Relaxation of a shock in a biased exclusion process with up to 4 particles a site

A particle hops from a site with a to a neighbour with b at rate u(a)v(b) times 2/3 to the right and 1/3 to the left, where u(1…4) = 1, 1, 1, 1 and v(0…3) = 1, 1, 1, 1. Detailed balance makes minus the generator similar to a symmetric H = Σhᵢ on the infinite chain. Bound Δ, the infimum of its positive spectrum over finite changes to the empty chain, the full chain and the kink that is empty on the left and full on the right.

All bounds are rounded outwards (lower ones down, upper ones up). The percentage width comes from the printed bounds, as does the percentage after “more than”, which is rounded up.

By occupations, minus the generator has these nonzero blocks on one bond:
01 10 (and 1 more with this spectrum): [[1,−1], [−2,2]]/3, eigenvalues 0, 1
02 11 20 (and 1 more with this spectrum): [[1,−1,0], [−2,3,−1], [0,−2,2]]/3, characteristic polynomial x(9x² − 18x + 7), eigenvalues 0, (3 − √2)/3, (3 + √2)/3
03 12 21 30 (and 1 more with this spectrum): [[1,−1,0,0], [−2,3,−1,0], [0,−2,3,−1], [0,0,−2,2]]/3, eigenvalues 0, 1/3, 1, 5/3
04 13 22 31 40: [[1,−1,0,0,0], [−2,3,−1,0,0], [0,−2,3,−1,0], [0,0,−2,3,−1], [0,0,0,−2,2]]/3, characteristic polynomial x(81x⁴ − 324x³ + 432x² − 216x + 31), eigenvalues 0, 0.237, 0.709, 1.29, 1.76
The largest eigenvalue of any block is at most 9/5. The slowest blocks on two bonds are
002 011 020 101 110 200 (and 1 more with this spectrum): [[1,−1,0,0,0,0], [−2,4,−1,−1,0,0], [0,−2,3,0,−1,0], [0,−2,0,3,−1,0], [0,0,−2,−2,5,−1], [0,0,0,0,−2,2]]/3, eigenvalues 0, 1/3, 2/3, 1, 5/3, …
3 particles (and 1 more with this spectrum): characteristic polynomial x(3x − 5)(9x² − 27x + 16)(3x² − 10x + 4)(81x⁴ − 324x³ + 432x² − 216x + 31), eigenvalues 0, 0.237, (5 − √13)/3, 0.709, (9 − √17)/6, …
4 particles (and 1 more with this spectrum): eigenvalues 0, (3 − √6)/3, 0.353, (3 − √2)/3, 0.632, …
5 particles (and 1 more with this spectrum): eigenvalues 0, 0.204, 0.394, 0.540, 0.627, …
6 particles: eigenvalues 0, 0.212, 0.462, 0.518, 0.593, …

Upper bounds. A lone particle or hole has the band w(1 − (2√2/3)cos k), with w = 1, so Δ ≤ 0.05720. A kink's sector has exactly one zero mode, so by min–max the second level of any truncation is at least Δ. The configurations …0044…, …001344…, …0010344…, …002244…, …0014344… give [[1,−1,0,0,0], [−2,5,−1,−1,−1], [0,−2,5,0,0], [0,−2,0,5,0], [0,−2,0,0,5]]/3, whose lowest level is about 0.131 and whose second is at most 1.00. A droplet, a few particles in the empty chain or holes in the full one, has no zero mode, so its first level counts. It is taken up to translation, at k = 0. Keeping more and more configurations, and leaving out sectors that repeat a last bound:
sector of | configurations kept | Δ ≤ | seconds, including any abandoned larger truncations
…0044… | 5, 23, 226 | 1.00, 0.441, 0.201 | 0.9
…00144… | 7, 29, 272 | 0.921, 0.464, 0.227 | 0.5
…00244… | 8, 32, 290 | 0.886, 0.464, 0.227 | 0.6
…00200… | 3, 5, 9, 15, 31 | 0.270, 0.170, 0.128, 0.116, 0.112 | 0.05
…00300… | 6, 15, 45, 120, 496 | 0.372, 0.244, 0.182, 0.165, 0.160 | 1
…00400… | 7, 22, 95, 372 | 0.497, 0.341, 0.244, 0.211 | 1
…004100… | 12, 45, 238 | 0.665, 0.386, 0.279 | 0.8
…440344… | 12, 45, 238 | 0.594, 0.384, 0.279 | 0.8

Lower bounds. Let εₘ be the least nonzero level of m consecutive terms with open ends. Terms more than 1 apart commute, so their products are ≥ 0, and ‖h‖ ≤ 9/5. Squaring the block and adding its translates, as Knabe did, then gives Δ ≥ (mεₘ − 9/5)/(m − 1), which no length below makes positive. More flexibly, a semidefinite program makes Σᵢⱼhᵢhⱼ/(m − |i − j|) − γΣhᵢ/m + Y⊗1 − 1⊗Y ≥ 0 on the block, where Y acts on the excited states of m − 1 terms, within each class of strings that they connect. Over all translates Y cancels and only distant products are missing, so H² ≥ γH and Δ ≥ γ.
m | largest matrix | εₘ ≥ | particles in it | unknowns in Y | γ | seconds
2 | 19 | 0.1835 | 4 | 30 | 0.0325 | 0.08
3 | 85 | 0.1449 | 8 | 813 | 0.0553 | 1
4 | 381 | 0.1252 | 8 | – | not run | 0.5

What mattered at m = 3. Each version of that inequality is limited by a worst block state (uncertified), whose products at distance 0, 1, … add up to about the best γ, in units of its energy. With Y = 0 it has 27.4, 45.2, 27.4% of its energy on successive terms (averaged over degenerate states), whereas Y forces equal shares.
version | % of its energy in the leading parts of h, by particles n on the bond | products by distance | γ
Y = 0 | n = 4: 32, n = 1: 14, n = 7: 14, n = 2: 11, the rest: 29 | 0.595, −0.633, 0.0002 | none
no products beyond distance 1 | n = 1: 27, n = 7: 27, n = 4: 23, n = 2: 7, the rest: 16 | 0.7526, −0.7070 | 0.0456
full | n = 1: 36, n = 7: 36, n = 4: 11, n = 2: 5, the rest: 12 | 0.8431, −0.7904, 0.0026 | 0.0553

So 0.0553 ≤ Δ ≤ 0.05720, a width of 3.3% of the upper bound. No kink or droplet has a positive level more than 3.4% below the lower of the lone particle's and hole's bands.